16 spin-polarized electrons on Haldane's sphere at 2l = 32 with softened Coulomb repulsion in the n = 2 level

N = 16 spin-polarized electrons share the 33 orbitals of one Landau level on a sphere, a finite shell with l = 16. That is one flux quantum below the value 2l = 2 N + 1 of the anti-Pfaffian ν = 1/2 state. With n_m the number of pairs of angular momentum 2l − m (m odd), and Haldane's pseudopotentials V_m as coefficients,
H = 0.2365 n₁ + 0.2166 n₃ + 0.2002 n₅ + 0.1864 n₇ + 0.1752 n₉ + 0.166 n₁₁ + 0.1585 n₁₃ + 0.1525 n₁₅ + 0.1476 n₁₇ + 0.1436 n₁₉ + 0.1404 n₂₁ + 0.1378 n₂₃ + 0.1358 n₂₅ + 0.1344 n₂₇ + 0.1334 n₂₉ + 0.1328 n₃₁.
These are the rounded values for 1/√(r² + 9) (in units of e²/εℓ) in the n = 2 Landau level, with r the chord in magnetic lengths ℓ and radius √14. There is no neutralizing background. Bound the ground-state energy E.

Bounds are rounded outwards (lower ones down, upper ones up), and the certificate's constant down. Gaps come from the printed numbers.

The 16 numbers n_m ≥ 0 sum to 120. Spread evenly over the pair states they give 21.4172, the mean energy of all 1.2×10⁹ states. The occupations 000111111110000000000011111111000 of the L_z orbitals give E ≤ 21.1583. An unrestricted determinant (1 s) gives E ≤ 21.1480. Gaps to the best upper bound are given as shares of the 0.2692 gained below that mean.

Minimizing ⟨H⟩ over mean n_m, under conditions that every state obeys, bounds E from below. The rank-k density multipole has the square G_k = 16 + 2 Σ R_k(m) n_m ≥ 0, where the 6j symbol in R_k(m) = 33(−1)^m{16 16 32−m; 16 16 k} makes it a polynomial in x = (32 − m)(33 − m)/544 − 1: R₁ = x, R₂ = (1632 x² + 3 x − 544)/1085.
With G₁ alone, the minimum 20.4809 has n₉ ≈ 60.98 and n₁₁ ≈ 59.02, where R₁ ≈ 0.015, −0.151 and G₁ = 0. Dually, with rounded multipliers, every V_m ≥ 0.1743 + 0.0556 R₁, and Σ R_k n_m ≥ −8, so E ≥ 120·0.1743 − 8·0.0556 ≥ 20.4712.
With G₁ and G₂ alone, the minimum 21.0486 has n₃ ≈ 7.73, n₇ ≈ 83.30 and n₃₁ ≈ 28.97, where R₂ ≈ 0.040, −0.444, 0.989 and G₁ = G₂ = 0. Dually, again with rounded multipliers, every V_m ≥ 0.1802 + 0.0599 R₁ + 0.0124 R₂, so E ≥ 120·0.1802 − 8·0.0723 ≥ 21.0456.
With G₁, …, G₃ alone, the minimum 21.0947 has n₁ ≈ 19.85, n₇ ≈ 20.29, n₁₁ ≈ 60.63 and n₃₁ ≈ 19.23, where R₃ ≈ 0.174, −0.280, 0.215, −0.978 and G₁ = G₂ = G₃ = 0.
With G₁, …, G₅ alone, the minimum 21.0975 has n₁ ≈ 18.21, n₇ ≈ 31.42, n₁₁ ≈ 45.84, n₂₅ ≈ 22.59 and n₃₁ ≈ 1.95, where R₅ ≈ −0.351, 0.317, −0.246, 0.070, −0.945 and G₁ = G₂ = G₃ = G₅ = 0.
Each row gives the bound, and the multipole that its minimum violates most, both from unrounded n_m.
conditions | E ≥ | gap | worst multipole | time
G_k, k ≤ 1 | 20.4809 | 248% | G₂ = −100 | <1 ms
G_k, k ≤ 2 | 21.0486 | 37% | G₃ = −93 | 1 ms
G_k, k ≤ 3 | 21.0947 | 20% | G₅ = −51 | 2 ms
G_k, k ≤ 4 | 21.0947 | 20% | G₅ = −51 | 2 ms
G_k, k ≤ 5 | 21.0975 | 19% | G₆ = −31 | 2 ms
G_k, k ≤ 6 | 21.0976 | 19% | G₈ = −25 | 3 ms
G_k, k ≤ 8 | 21.0988 | 18% | G₁₉ = −18 | 4 ms
G_k, k ≤ 10 | 21.0988 | 18% | G₁₉ = −18 | 5 ms
G_k, k ≤ 12 | 21.0991 | 18% | G₁₃ = −18 | 10 ms
G_k, k ≤ 16 | 21.0996 | 18% | G₂₀ = −11 | 10 ms
G_k, k ≤ 20 | 21.1000 | 18% | G₂₅ = −0.089 | 40 ms
G_k, k ≤ 28 | 21.1000 | 18% | all ≥ 0 | 40 ms
Onsager's choice, subtracting the potential's own multipole expansion, gives 21.0949 (gap 20%).

A rounded certificate for the full linear program subtracts
0.0298 G₁ + 0.0064 G₂ + 0.00058 G₃ + 0.00013 G₅ + 0.00011 G₆ + 0.00004 G₇ + 0.00002 G₈ + 0.00003 G₁₁ + 0.00002 G₁₂ + 0.00003 G₁₃ + 0.00001 G₁₈ + 0.00005 G₁₉ + 0.00005 G₂₅
from H, leaving the constant −0.5963200 and pair energies ≥ 0.1807935. So E ≥ 120·0.1807935 − 0.5963200 ≥ 21.0989. The best trial state's excess of 0.0491 over that sits, by unrounded values, in G₁ (55%), G₂ (30%) and G₃ (4%), with the other 11% in smaller terms. The unrounded certificate, which isn't printed, proves the stronger 21.1000.

For cubic O, O†O + OO† has no three-body part, so it constrains the n_m too. Its positivity for O = a†a†a† (T1: 43 blocks up to 6×6, 0.1 s) gives 21.1023 (gap 17%). Adding O = a†a†a (T2: 47 blocks up to 16×16, 0.2 s) gives 21.1076 (gap 15%). In all, 21.1076 ≤ E ≤ 21.1480, with the lower bound from the run with T2, whose own certificate isn't printed.

The mean n_m for m ≤ 19 at each optimum, and the structure factor from all the unrounded n_m (uncertified):
m | x | spread evenly | linear program | + T1, T2 | best trial
1 | 0.82 | 14.32 | 14.56 | 7.42 | 12.28
3 | 0.60 | 13.41 | 5.53 | 16.69 | 9.45
5 | 0.39 | 12.50 | 1.78 | 12.36 | 12.21
7 | 0.19 | 11.59 | 30.86 | 12.69 | 14.16
9 | 0.01 | 10.68 | 9.11 | 11.92 | 13.34
11 | −0.15 | 9.77 | 11.81 | 10.78 | 11.92
13 | −0.30 | 8.86 | 17.35 | 9.25 | 10.10
15 | −0.44 | 7.95 | 5.44 | 7.71 | 7.43
17 | −0.56 | 7.05 | 0.07 | 6.58 | 5.40
19 | −0.67 | 6.14 | 2.63 | 5.77 | 4.39
G_k/16 for k = 1, …, 12, linear program: 0, 0, 0, 2.97, 0, 0, 0, 0, 0.87, 1.88, 0, 0.
+ T1, T2: 0.00, 0.01, 0.10, 0.73, 0.70, 0.89, 1.07, 1.01, 0.85, 0.66, 0.51, 0.44.
Best trial: 0.06, 0.14, 0.24, 1.55, 0.37, 0.54, 0.47, 0.52, 0.56, 0.70, 0.63, 0.68.

Adding ⟨H⟩ ≤ 21.148 and extremizing each quantity proves that every ground state has 4.79 ≤ ⟨n₁⟩ ≤ 17.17, 5.07 ≤ ⟨n₃⟩ ≤ 23.70, 1.22 ≤ ⟨G₄⟩ ≤ 34.44 and G₁ ≤ 1.36. As L(L + 1) = 272 G₁, its angular momentum is L ≤ 18, out of a possible 136.